TM gap above band 3 of a hexagonal photonic crystal of round rods, with plane group p31m

Light in the plane of an infinite crystal obeys −∇²E = (2πν)² εE, for the field perpendicular to the plane, where ν is 1 over the vacuum wavelength. The cell is spanned by two unit vectors 120° apart. With centres in fractional coordinates, ε = 4 in discs of radius 0.09 centred at (0, 3/4), (1/4, 1/4) and (3/4, 0); ε = 4 in discs of radius 0.04 centred at (0, 0.4), (0.4, 0) and (0.6, 0.6); and ε = 1 elsewhere. Bound max ν₃(k) and min ν₄(k) over the Brillouin zone.

Bounds, including that on |k|, are rounded outwards (lower ones down, upper ones up). So are the percentages that bound gap/midgap, which come from the printed bounds on ν.

Wave vectors are listed in the reciprocal basis, so exp(2πi G·r) is periodic for integers G = (h, j), and |G|² = (4/3)[h² + hj + j²]. The discs fill f = 3×π×0.09²/(√3/2) ≈ 0.08815 and 3×π×0.04²/(√3/2) ≈ 0.01741 of the cell. So ε has mean 1.317 and Fourier coefficients 3 × Σ f F S, where F = 2J₁(x)/x at x = 2π|G| × radius, and S is the mean of exp(−2πi G·r) over the centres. These are the first few, with each entry calculated from unrounded values:

G | G² | x | F | S | coefficient
(1, 0) | 4/3 | 0.65, 0.29 | 0.948, 0.990 | 0.333, −0.206 | 0.073
(1, 1) | 4 | 1.13, 0.50 | 0.848, 0.969 | −0.333 + 0.667i, −0.436 − 0.709i | −0.097 + 0.114i
(2, 0) | 16/3 | 1.31, 0.58 | 0.801, 0.958 | −0.333, 0.539 | −0.044
(2, 1) | 28/3 | 1.73, 0.77 | 0.671, 0.928 | −0.333 + 0.667i, −0.064 + 0.438i | −0.062 + 0.139i
(3, 0) | 12 | 1.96, 0.87 | 0.591, 0.908 | 0.333, 0.539 | 0.078
(2, 2) | 16 | 2.26, 1.01 | 0.483, 0.879 | −0.333, −0.064 + 0.438i | −0.046 + 0.020i
(3, 1) | 52/3 | 2.35, 1.05 | 0.450, 0.869 | 0.333, −0.436 − 0.709i | 0.020 − 0.032i

Write [g] for a function's matrix in the kept plane waves. Ritz's method, with [ε], gives upper bounds. By Cauchy–Schwarz, multiplication by a positive g is at least the operator that is [1/g]⁻¹ on those waves and 0 on the rest. Apply that to g = c − ε, with a constant c > 4. The omitted waves then decouple and see ε = c. So replacing [ε] by c − [1/g]⁻¹ gives lower bounds, so long as each omitted wave has |k + G|² ≥ cν².

Symmetry and time reversal leave 1/12 of the zone, a triangle with corners Γ = (0, 0), M = (1/2, 0) and K = (1/3, 1/3). There |k| ≤ 0.6667, so c = (least omitted |G| − 0.6667)²/1.15², rounded down, serves up to ν = 1.15. Where a coarse search puts the edges:

waves | next G² | c | ν₃ at Γ | ν₄ at M | time
13 | 16/3 | 2.04 | ≤ 0.891, no lower bound | ≤ 0.930, no lower bound | 4 ms
43 | 52/3 | 9.24 | [0.839, 0.865] | [0.903, 0.925] | 10 ms
121 | 48 | 29.6 | [0.8574, 0.8605] | [0.9196, 0.9226] | 54 ms
349 | 388/3 | 86.6 | [0.85956, 0.86012] | [0.92152, 0.92194] | 0.7 s

With 349 waves, the symmetry points and corners have:

k | vacuum ν² | ν₃ | ν₄
Γ | 0, 4/3 (×6) | [0.859, 0.861] | [1.022, 1.023]
M | 1/3 (×2), 1 (×2) | [0.793, 0.795] | [0.921, 0.922]
K | 4/9 (×3), 16/9 (×3) | [0.588, 0.589] | [1.078, 1.080]

The quadratic form is convex in k. So on a triangle, the top Ritz value in the centre's three lowest states is greatest at a corner, and bounds ν₃ from above. Five triangles give ν₃ ≤ 0.8799:

corners | its ν there
Γ, (1/8, 0), (1/12, 1/12) | 0.8799, 0.8485, 0.8418
(1/12, 1/12), (1/4, 0), (1/6, 1/6) | 0.8414, 0.8373, 0.7686
(1/8, 0), (1/4, 0), (1/12, 1/12) | 0.8487, 0.8243, 0.8408
(1/6, 1/6), M, K | 0.7655, 0.8344, 0.5984
(1/4, 0), M, (1/6, 1/6) | 0.8330, 0.8066, 0.7736

For ν₄, take the lower-bound form, replace it by its tangent in k at the centre, and add a large penalty, of rank three, on its own three lowest states there. The least eigenvalue is then at most ν₄², and concave in k, so it's least at a corner. Five triangles give ν₄ ≥ 0.8928:

corners | its ν there
Γ, (1/4, 0), (1/6, 1/6) | 0.9773, 0.9467, 0.9835
(1/6, 1/6), (1/3, 1/12), K | 1.0007, 0.9449, 1.0630
(1/4, 0), M, (1/6, 1/6) | 0.9436, 0.8928, 0.9934
(1/3, 1/12), (5/12, 1/6), K | 0.9407, 0.9950, 1.0697
(1/3, 1/12), M, (5/12, 1/6) | 0.9518, 0.8992, 0.9862

Now bisect the worst cell repeatedly, each half keeping its parent's bound if that is better.

triangles | max ν₃ ≤ | min ν₄ ≥ | gap/midgap ≥ | time
1 + 1 | 0.9723 | 0.8755 | not proved | 0.2 s
5 + 5 | 0.8799 | 0.8928 | 1.4% | 1.5 s
20 + 20 | 0.8602 | 0.9211 | 6.8% | 6.8 s
20 + 80 | 0.8602 | 0.9215 | 6.8% | 24 s

So 0.8602 < ν < 0.9215 has no TM mode. Conversely ν₃ ≥ 0.85956 at Γ and ν₄ ≤ 0.92194 at M, which encloses both edges and limits the ratio to 7.1%. Before rounding, the cutoff's uncertainty in those two levels makes up nearly all of the enclosures' combined width. Those two Ritz states hold 66% and 21% of their electric energy where ε = 4.

TE modes fill this gap: band 3 runs from below 0.634 at K to above 1.06 at Γ.

With 151 waves and other sizes:

radius | max ν₃ | min ν₄
0.075, 0.025 | [0.915, 0.920] | [0.954, 0.958]
0.085, 0.035 | [0.875, 0.880] | [0.932, 0.936]
0.095, 0.045 | [0.838, 0.843] | [0.905, 0.909]
0.105, 0.055 | [0.806, 0.810] | [0.874, 0.878]

Raising ε anywhere lowers every frequency, so 0.88 < ν < 0.905 stays free of TM modes even if each radius errs independently by up to 0.005.